Order of two Bloch levels at k = (0, 0, 1) in a body-centred tetragonal lattice with space group I4mm

A particle in the infinite continuum has H = −∇² + V, with

V = 0.8 C₁ + 1.5 C₂
C₁ = cos x cos z + cos y cos z
C₂ = cos x cos y sin 2z

The coordinates are the phases bᵢ·r of the conventional cell's reciprocal basis, so ∇² = ∂x² + ∂y² + 0.25∂z², with energies in units of ħ²b₁²/2m. Reciprocal vectors G = (h, j, l) have integer entries with h + j + l even, and |G|² = h² + j² + 0.25l².

At Bloch vector k = (0, 0, 1), sector A is even under (x, y, z) → (−x, y, z), and odd under (−y, −x, z). Sector B is even under (x, −y, z), and odd under (−x, y, z). Bound their lowest levels, E_A and E_B, and Δ = E_B − E_A.

Bounds are rounded outwards (lower ones down, upper ones up), and each term in a sum's upper bound is rounded up. Percentages, and bounds on Δ for this V, come from the printed numbers.

Term by term V ≥ −(0.8×2 + 1.5×1) = −3.1, and subdividing the cell proves V ≥ v = −2.73.

Sector A has symmetrized waves of kinetic energy 1, 2, 2, …, of which four are needed.

function | kinetic energy t | mean square
f₁ = cos x − cos y | 1 | 1
f₂ = cos x sin 2z − cos y sin 2z | 2 | 1/2
f₃ = cos 2x cos z − cos 2y cos z | 4.25 | 1/2
f₄ = cos 2x cos y sin 2z − cos x cos 2y sin 2z | 6 | 1/4

C₁f₁ = (1/2) f₃
C₂f₁ = −(1/2) f₂ + (1/2) f₄
Vf₁ = −0.75 f₂ + 0.4 f₃ + 0.75 f₄

So f₁ has energy θ = 1, and squared couplings (after normalization) w₂ = 0.75²/2 = 0.28125, w₃ = 0.4²/2 = 0.08 and w₄ = 0.75²/4 = 0.140625. Orthogonal to f₁, H ≥ t + v ≥ 2 − 2.73 = −0.73. By the Schur complement, any E below −0.73 with Σ w/(t + v − E) ≤ θ − E is a lower bound. At E = −0.89 the sum is 0.28125/0.16 + 0.08/2.41 + 0.140625/4.16 ≤ 1.758 + 0.034 + 0.034 = 1.826, and θ − E = 1.89, so E_A ≥ −0.89. Temple's inequality gives nothing from f₁, since −0.73, the bound on the sector's second level, doesn't exceed θ. V averages 0 in f₂, so f₁ + u f₂ has energy (1 − 0.75 u + u²)/(1 + 0.5 u²), and u = 0.61 gives E_A ≤ 0.78.

Sector B starts at t = 1, 2, 2, …, of which four are needed.

function | t | mean square
g₁ = sin x | 1 | 1/2
g₂ = sin x cos y cos z | 2.25 | 1/8
g₃ = sin 2x cos z | 4.25 | 1/4
g₄ = sin 2x cos y sin 2z | 6 | 1/8

C₁g₁ = g₂ + (1/2) g₃
C₂g₁ = (1/2) g₄
Vg₁ = 0.8 g₂ + 0.4 g₃ + 0.75 g₄

Here θ = 1, and w₂ = 0.8²/4 = 0.16, w₃ = 0.4²/2 = 0.08 and w₄ = 0.75²/4 = 0.140625. E must stay below 2 − 2.73 = −0.73. At E = −0.74 the sum is 0.16/0.26 + 0.08/2.26 + 0.140625/4.01 ≤ 0.616 + 0.036 + 0.036 = 0.688, and θ − E = 1.74, so E_B ≥ −0.74. Temple fails, as −0.73 ≤ θ. V averages 0 in g₂, so g₁ + u g₂ has energy (1 + 0.4 u + 0.5625 u²)/(1 + 0.25 u²), and u = −0.59 gives E_B ≤ 0.89.

So far −1.52 ≤ Δ ≤ 1.78, which leaves the order open. Now let P project on a sector's n functions of least kinetic energy, listed above or not. Ritz's upper bound ignores the rest. Schur's lower bound keeps the couplings to them, but lowers V to −2.73 among them. Aronszajn's lowers W = V + 2.73 ≥ 0 to WP(PWP)⁻¹PW, and also bounds the second level, which Temple's inequality needs.

sector | n | Ritz (upper) | Schur | Aronszajn | Temple | (upper − best lower)/splitting | time
A | 1 | 1.00 | −0.89 | −0.79 | no bound | 1855% | 4 ms
A | 3 | 0.78 | 0.61 | 0.62 | 0.38 | 166% | 4 ms
A | 8 | 0.742 | 0.687 | 0.690 | 0.615 | 54% | 5 ms
A | 19 | 0.71465 | 0.71423 | 0.71424 | 0.71178 | 0.42% | 5 ms
A | 43 | 0.7143422 | 0.7143389 | 0.7143389 | 0.7143001 | 0.0034% | 8 ms
A | 96 | 0.71433945 | 0.71433943 | 0.71433943 | 0.71433940 | 2.1×10⁻⁵% | 17 ms
B | 1 | 1.00 | −0.74 | −0.74 | no bound | 1803% | 4 ms
B | 3 | 1.00 | −0.62 | −0.53 | no bound | 1585% | 4 ms
B | 9 | 0.851 | 0.768 | 0.775 | 0.589 | 79% | 5 ms
B | 23 | 0.8127 | 0.8102 | 0.8103 | 0.7943 | 2.5% | 6 ms
B | 56 | 0.810876 | 0.810842 | 0.810842 | 0.810361 | 0.035% | 10 ms
B | 127 | 0.81084700 | 0.81084689 | 0.81084689 | 0.81084432 | 0.00011% | 29 ms

Hence 0.09650744 ≤ Δ ≤ 0.09650757, and A is lower. Among all the levels at this k (uncertified), E_A is band 3 and E_B is shared by bands 4 and 5.

First-order perturbation theory gives Δ = 0, missing the splitting. Second order gives 1 − 0.28125/1 − 0.08/3.25 − 0.140625/5 ≈ 0.66601 for A, which is provably too low, by about 50% of |Δ|. For B it gives 1 − 0.16/1.25 − 0.08/3.25 − 0.140625/5 ≈ 0.81926, which is provably too high, by about 8.7% of |Δ|.

By Hellmann–Feynman, ⟨C⟩ is a level's slope in that term's amplitude. Every term has mean 0 in f₁ and g₁. The means in the converged states are uncertified, and the last column is proved.

term | mean in state A | in state B | Δ without the term
C₁ | −0.05 | −0.40 | [0.238, 0.239]
C₂ | −0.31 | −0.05 | [−0.130, −0.129]

Removing C₂ reverses the order.